A random-field ferromagnet on the square lattice, repeating every 30 sites

The infinite square lattice consists of the integer points (x, y), with metric R² = x² + y². Spins σ = ±1 have H = −Σ J σσ′ − Σ η σ, with bonds on the pairs at R² = 1. The couplings have periods (6,0) and (0,5). Counting x from 0 along each row, the rows y = 0 to 4 of a cell are abcdef, ghijkl, mnopqr, stuvwx, yzABCD. Two letters name a bond, which may cross into the next cell. Unless listed, J = 1 and η = 0.

Sample 1: η = −1 on A; η = 1 on u; η = −2 on j, n; η = −3 on c, r; η = 3 on g, t; η = −4 on m, z; η = 4 on d, h, x.
Sample 2: η = −1 on m, o, q, B; η = 1 on g; η = −2 on j, n, C; η = 2 on e, l, u; η = −3 on c, f, x, A; η = −4 on k; η = 4 on a, b.
Sample 3: η = −1 on x, y, B; η = −2 on e, o, w, z; η = 3 on g; η = −4 on u; η = 4 on a, t.
Sample 4: η = −1 on k, C; η = 1 on b, B; η = −2 on i, n, u; η = −3 on h, w; η = −4 on f; η = 4 on z.

Bound each sample's ground-state energy per cell, E₀, over all configurations of the infinite lattice.

Per cell, E = −S + 2W, where S is the sum of the strengths |J| and |η|, and W is that sum over the broken (positive) terms. A path of bonds between opposite fields, written [a…b], must break a bond or an end's field. If such paths are weighted so that those through each term add to at most its strength, their total weight is at most W. Those tried here repeat no letter and have at most 6 terms.

Sample 1 has S = 98. Its shortest candidates have 3 terms ([cd], [dj], [gm], [hn], [nt], [rx], [tz], [uA]), and the best weights give W ≥ 8. Breaking cd, dj, gm, hn, nt, rx, tz, uA in every cell would pay for these, but gives [cih] no break. Allowing up to 4, 5 terms (31, 84 candidates) gives 13, 18.
The certificate puts weight 1 on [cd], [dj], [gm], [hn], [rx], [tz], [cih], [cbh], [dBA], [glr], [msx], [mnt], [uAz], [dekj], [gabz], [nout], [rqwx], [xDyz]. So E₀ ≥ −98 + 2·18 = −62.
Setting σ = +1 only on d, g, h breaks ag, bh, cd, de, dj, dB, gl, gm, hi, hn, t, u, x (a single letter is a field), so W = 18 and E₀ = −62. The shortest paths proved 44% of W.

Sample 2 has S = 101. Its shortest candidates have 3 terms ([af], [bc], [eC], [ef], [ek], [fl], [gm], [kl], [ou], [uA]), and the best weights give W ≥ 9. Breaking af, bc, fl, gm, kl, ou, uA, e in every cell would pay for these, but gives [bhn] no break. Allowing up to 4, 5 terms (38, 130 candidates) gives 12, 13.
The certificate puts weight 1 on [af], [bc], [ek], [eC], [gm], [kl], [ou], [uA], [bhn], [bzA], [lrq], [aglf], [ayDf]. So E₀ ≥ −101 + 2·13 = −75.
Setting σ = +1 only on a, b breaks af, ag, ay, bc, bh, bz, e, g, l, u, so W = 13 and E₀ = −75. The shortest paths proved 69% of W.

Sample 3 has S = 86. Its shortest candidates have 3 terms ([ay], [tu], [tz]), and the best weights give W ≥ 3. Breaking ay, tu, tz in every cell would pay for these, but gives [abz] no break. Allowing up to 4, 5 terms (12, 39 candidates) gives 7, 10.
The certificate puts weight 1 on [ay], [tz], [tu], [abz], [afe], [ont], [eklg], [gmrx], [ghio], [tsxw]. So E₀ ≥ −86 + 2·10 = −66.
Setting σ = +1 only on a, g, t breaks ab, af, ay, gh, gl, gm, nt, st, tu, tz, so W = 10 and E₀ = −66. The shortest paths proved 30% of W.

Sample 4 has S = 84. Its shortest candidates have 3 terms ([BC], [bh]), and the best weights give W ≥ 2. Breaking bh, BC in every cell would pay for these, but gives [bci] no break. Allowing up to 4, 5 terms (14, 41 candidates) gives 5, 6.
The certificate puts weight 1 on [bh], [BC], [ntz], [uAz], [fayz], [icbz]. So E₀ ≥ −84 + 2·6 = −72.
Setting σ = −1 on the whole cell breaks b, z, B, so W = 6 and E₀ = −72. The shortest paths proved 33% of W.

All this took 0.2 s, with the cell's paths already listed.